The best order of 9 unequal line charges on a ring

9 classical particles move on a circle of radius 1: 4 of kind A (charge q = 1), 1 of kind B (charge q = 2), 2 of kind C (charge q = 3) and 2 of kind D (charge q = 4). A pair at chord distance r adds −qq′ ln r. Find the order in the ground state, and enclose its energy E₀.

Bounds, including the cost of other orders, are rounded outwards (lower ones down, upper ones up), and the closest rival's energy down and its slack up. Percentages come from the printed bounds.

Clusters first. Each pair is best off diametrically opposite, which gives AA 6 × (−0.6931), AB 4 × (−1.3863), AC 8 × (−2.0794), AD 8 × (−2.7726), BC 2 × (−4.1589), BD 2 × (−5.5452), CC 1 × (−6.2383), CD 4 × (−8.3178), DD 1 × (−11.0904). So E₀ ≥ −118.53. The sum of a triple's three such pair energies has the minimum (certified as below) AAA −1.648 (×4), AAB −2.807 (×6), AAC −4.038 (×12), AAD −5.306 (×12), ABC −6.301 (×8), ABD −8.163 (×8), ACC −8.697 (×4), ACD −11.170 (×16), ADD −14.266 (×4), BCC −11.631 (×1), BCD −14.535 (×4), BDD −17.995 (×1), CCD −18.201 (×2), CDD −22.065 (×2). Each pair lies in 7 triples, and dividing the total by 7 gives E₀ ≥ −98.60. The 126 clusters of 4, divided by 21, give −85.49. The 126 clusters of 5, divided by 35, give −75.92.

In a fixed cyclic order a pair's angle θ stays between 0 and 2π, and with r = 2 sin(θ/2) its energy has a second derivative of at least (1/4)qq′. Under shifts δ with Σqδ = 0, the pairs' Taylor terms ½ × (1/4)qq′(δ − δ′)² add up to (5/2)Σqδ², as Σq = 20. So trial angles with net torques G (per radian) bound their whole order by E ≥ E_trial − Σ (1/10)G²/q. Take ABCADACAD at 0, 29.8, 74.8, 111.9, 155.5, 199.1, 236.3, 273.5, 317 degrees. For each later particle, a row gives the distance, the pair energy and the torque on that particle, each calculated from the angles.
A₁ | 0.5143, 1.33003088, 3.75828 | 1.2148, −0.58361903, 1.96192 | 1.6571, −0.5050682, 0.33789 | 1.9545, −2.68046029, 0.43424 | 1.9723, −0.67919145, −0.08412 | 1.7634, −1.70178401, −0.80261 | 1.3704, −0.31507784, −0.53152 | 0.733, 1.24242492, −5.0773
B₂ | 0.7654, 1.60439999, 7.24264 | 1.3134, −0.54529134, 1.14834 | 1.7796, −4.61124317, 2.05131 | 1.9913, −1.37756275, 0.09365 | 1.9468, −3.99699414, −0.70641 | 1.6989, −1.05992079, −0.62124 | 1.1868, −1.37033949, −5.42547
C₃ | 0.6363, 1.35642414, 4.47006 | 1.2949, −3.10129595, 7.06245 | 1.7683, −1.71013611, 0.79253 | 1.974, −6.12052434, 0.73287 | 1.9734, −2.03931735, −0.24698 | 1.7125, −6.45569093, −3.61943
A₄ | 0.7427, 1.18966023, 5.00036 | 1.3792, −0.32153196, 0.52505 | 1.7692, −1.71151788, 0.79086 | 1.9743, −0.68019999, 0.08098 | 1.9522, −2.67585545, −0.44522
D₅ | 0.7427, 1.18966023, 5.00036 | 1.2962, −3.11361136, 7.04998 | 1.7143, −2.15610007, 1.20172 | 1.974, −10.88093216, 1.30288
A₆ | 0.6379, 1.34863368, 4.45716 | 1.2092, −0.18995752, 0.65873 | 1.7134, −2.1540006, 1.2041
C₇ | 0.6379, 1.34863368, 4.45716 | 1.2949, −3.10129595, 7.06245
A₈ | 0.7411, 1.19839855, 5.01304
particle | G | slack
A₁ | 0.00322 | 1.04×10⁻⁶
B₂ | −0.02454 | 3.01×10⁻⁵
C₃ | 0.01306 | 5.69×10⁻⁶
A₄ | 0.00426 | 1.81×10⁻⁶
D₅ | −0.00658 | 1.08×10⁻⁶
A₆ | 0.00748 | 5.60×10⁻⁶
C₇ | 0.00224 | 1.67×10⁻⁷
A₈ | −0.01419 | 2.01×10⁻⁵
D₉ | 0.01505 | 5.66×10⁻⁶
The rows' pair energies sum to −3.89274502 − 11.35695169 − 18.07054054 − 4.19944505 − 14.96098336 − 0.99532444 − 1.75266227 + 1.19839855. The minimum for ABCADACAD is therefore in [−54.030326, −54.030253].

trial for ABCADACAD | lower | upper | gap/(Σ_pairs qq′)
equal spacing | −55.0 | −53.6 | 0.82%
equilibrium rounded to 5° | −54.22 | −53.96 | 0.15%
equilibrium rounded to 1° | −54.0341 | −54.0278 | 0.0037%
equilibrium rounded to 0.1° | −54.030326 | −54.030253 | 4.3×10⁻⁵%
Here Σ_pairs qq′ = 171. Measured from the final upper bound, the cluster bounds leave 38%, 26%, 18% and 13%.

The closest rival, ABDACACAD, taken at 0, 30.1, 82.5, 126.1, 163.2, 199.7, 236.3, 273.3, 316.8, has the torques −0.0048, −0.0132, 0.0215, 0.0103, −0.0195, 0.0151, −0.0227, −5×10⁻⁵, 0.0135, so it can't go below its energy less its slack, −54.02426 − 0.00010 = −54.02436. Certifying all 216 orders (up to rotation and reflection) at their equilibria, in interval arithmetic, took 0.4 s. The table has the lowest 14 and the highest two.
rank | order | spacings, each to the nearest degree | E, at least
1 | ABCADACAD | 30, 45, 37, 44, 44, 37, 37, 44, 43 | −54.030273
2 | ABDACACAD | 30, 52, 44, 37, 37, 37, 37, 44, 43 | −54.02429
3 | AADACBCAD | 22, 43, 44, 37, 45, 45, 37, 44, 43 | −54.02084
4 | ABDACADAC | 30, 52, 44, 37, 37, 44, 44, 37, 36 | −54.0197
5 | ABCACADAD | 30, 45, 36, 37, 37, 44, 44, 44, 43 | −54.0190
6 | AADACACBD | 22, 43, 44, 37, 37, 37, 46, 53, 43 | −54.0124
7 | ABADACCAD | 30, 30, 43, 44, 37, 53, 37, 44, 43 | −54.0122
8 | ABCADADAC | 29, 45, 37, 44, 44, 44, 44, 37, 36 | −54.0110
9 | AACADACBD | 22, 36, 37, 44, 44, 37, 46, 53, 43 | −54.0070
10 | ABDADACAC | 30, 52, 44, 44, 44, 37, 36, 36, 36 | −54.0070
11 | AACADBCAD | 22, 36, 37, 44, 53, 46, 37, 44, 43 | −54.0067
12 | AACBDACAD | 22, 36, 46, 53, 44, 37, 37, 44, 43 | −54.0067
13 | AADABCCAD | 22, 43, 43, 30, 45, 53, 37, 44, 43 | −54.0052
14 | AACBCADAD | 22, 36, 45, 45, 37, 44, 44, 44, 43 | −54.0041
215 | AAAABDDCC | 20, 20, 20, 28, 52, 69, 62, 53, 35 | −53.745
216 | AAAABCDDC | 20, 20, 20, 28, 45, 61, 70, 61, 35 | −53.724
The first equilibrium's energy is at most −54.030272. So −54.030273 ≤ E₀ ≤ −54.030272, and the ground state is ABCADACAD. Any inequivalent order costs at least 0.0059 more, about 0.0035% of Σ_pairs qq′.